A one-dimensional complex A₃B₂ with contact forces

The real line holds three bosons A of mass 3 and charge −1 and two bosons B of mass 1 and charge 1. H = Σpᵢ²/2mᵢ + Σgᵢⱼδ(xᵢ − xⱼ) over ten pairs (ħ = 1), with the charges' products g(AA) = 1, g(AB) = −1 and g(BB) = 1. Is A₃B₂ stable, and where is the bottom E of its spectrum?

Decimal bounds are rounded outwards (lower ones down, upper ones up). Percentages come from the printed bounds.

A pair of reduced mass μ has the cusp exp(−κ|x|), with κ = −μg: κ(AA) = −1 × 3/2 = −3/2, κ(AB) = 1 × 3/4 = 3/4 and κ(BB) = −1 × 1/2 = −1/2. So AB is bound at −½ × 3/4 × 1 = −3/8.

Hall–Post: the internal kinetic energy is the sum of the pairs' relative ones with weights (mᵢ + mⱼ)/11, and each weight divides that pair's energy. Dropping the AA and BB repulsion leaves E ≥ −6 × (3/8)/(4/11) = −99/16 = −6.1875.

Barta: E is at least the least Hψ/ψ of any positive ψ. The product ψ of the ten cusps cancels every δ, and decays in each gap at the rate a = Σκ of the pairs spanning it. With vᵢ = −∂ᵢ ln ψ/mᵢ, the six orderings up to reflection have
ordering | a | v | Hψ/ψ = −Σ½mv²
AAABB | −3/2, 0, 9/2, 7/4 | 1/2, −1/2, −3/2, 11/4, 7/4 | −3/8 − 3/8 − 27/8 − 121/32 − 49/32 = −151/16
AABAB | −3/2, 0, −5/4, 7/4 | 1/2, −1/2, 5/4, −1, 7/4 | −3/8 − 3/8 − 25/32 − 3/2 − 49/32 = −73/16
AABBA | −3/2, 0, −5/4, −3/2 | 1/2, −1/2, 5/4, 1/4, −1/2 | −3/8 − 3/8 − 25/32 − 1/32 − 3/8 = −31/16
ABAAB | −3/2, −5/4, −5/4, 7/4 | 1/2, −1/4, 0, −1, 7/4 | −3/8 − 1/32 − 3/2 − 49/32 = −55/16
ABABA | −3/2, −5/4, −5/4, −3/2 | 1/2, −1/4, 0, 1/4, −1/2 | −3/8 − 1/32 − 1/32 − 3/8 = −13/16
BAAAB | 7/4, −5/4, −5/4, 7/4 | −7/4, 1, 0, −1, 7/4 | −49/32 − 3/2 − 3/2 − 49/32 = −97/16
The least value, in AAABB, proves E ≥ −151/16 = −9.4375. The rate between A and A₂B₂ is −3/2, so ψ is not normalizable and is no trial state.

The v need not be a gradient. Squaring ∂ᵢ + mᵢvᵢ proves E ≥ −max Σ½mv² whenever the separation speeds of two neighbours, before and after their exchange, add up to at least −2g: −2 for AA, 2 for AB and −2 for BB. The optimum rounds to this, with v reversed and negated in mirror images.
ordering | v | Σ½mv²
AAABB | 0, 0, −0.68, 1.53, 0.53 | 2.0045
AABAB | 0, −0.79, 0.41, 0.2, 1.35 | 1.99145
AABBA | −0.01, −0.84, 0.79, −0.21, 0.64 | 2.00705
ABAAB | −0.56, −0.19, 0.61, −0.39, 1.2 | 1.99475
ABABA | −0.78, −0.37, 0, 0.37, 0.78 | 1.9621
BAAAB | −1.22, 0.41, 0, −0.41, 1.22 | 1.9927
In ABAAB, for instance, AB has 0.37 + 1.63 = 2 with BAAAB, BA has 0.8 + 1.2 = 2 with AABAB, AA has 2 × (−1) = −2 and AB has 1.59 + 0.41 = 2 with ABABA. Hence E ≥ −2.00705.

For an upper bound, let the rate in a gap depend freely on the two groups that it separates: a = 0.74 for A–A₂B₂, 1.4 for B–A₃B, 1.9 for A₂–AB₂, 0.86 for AB–A₂B and 3.4 for B₂–A₃.
ordering | probability | v | Σ½mv² | contacts Σga
AAABB | 0.0315 | −37/150, −29/75, −0.5, 2, 1.4 | 3.671 | 0.74 + 1.9 − 3.4 + 1.4 = 0.64
AABAB | 0.1246 | −37/150, −29/75, 1.04, −0.18, 1.4 | 1.885 | 0.74 − 1.9 − 0.86 − 1.4 = −3.42
AABBA | 0.2357 | −37/150, −29/75, 1.04, 0.12, 37/150 | 0.9548 | 0.74 − 1.9 + 0.86 − 0.74 = −1.04
ABAAB | 0.2752 | −37/150, −0.12, 0, −0.18, 1.4 | 1.127 | −0.74 − 0.86 + 0.86 − 1.4 = −2.14
ABABA | 0.2603 | −37/150, −0.12, 0, 0.12, 37/150 | 0.1969 | −0.74 − 0.86 − 0.86 − 0.74 = −3.2
BAAAB | 0.0727 | −1.4, 0.18, 0, −0.18, 1.4 | 2.057 | −1.4 + 0.86 + 0.86 − 1.4 = −1.08
The unrounded entries give E ≤ −1.0649, and sums of 3, 8 and 24 such functions, with identical particles told apart and then symmetrized, give −1.2017, −1.2536 and −1.2797 (8.3 s).

Against E ≤ −1.2797, relative gaps are 384% for Hall–Post, 637% for Barta and 56% for the unrounded v, whose bound is −1.9952 (20 ms). Dropping the AA repulsion lowers that to −2.761. Dropping the BB repulsion lowers that to −2.474.

The same bound on the fragments gives thresholds of at least −1.3074 for A + A₂B₂, at least −1.1938 for AB + A₂B, at least −1.1852 for B + A₃B, at least −0.5770 for A₂ + AB₂ and 0 for B₂ + A₃. The upper bound is not below the value for A + A₂B₂, so stability is left open.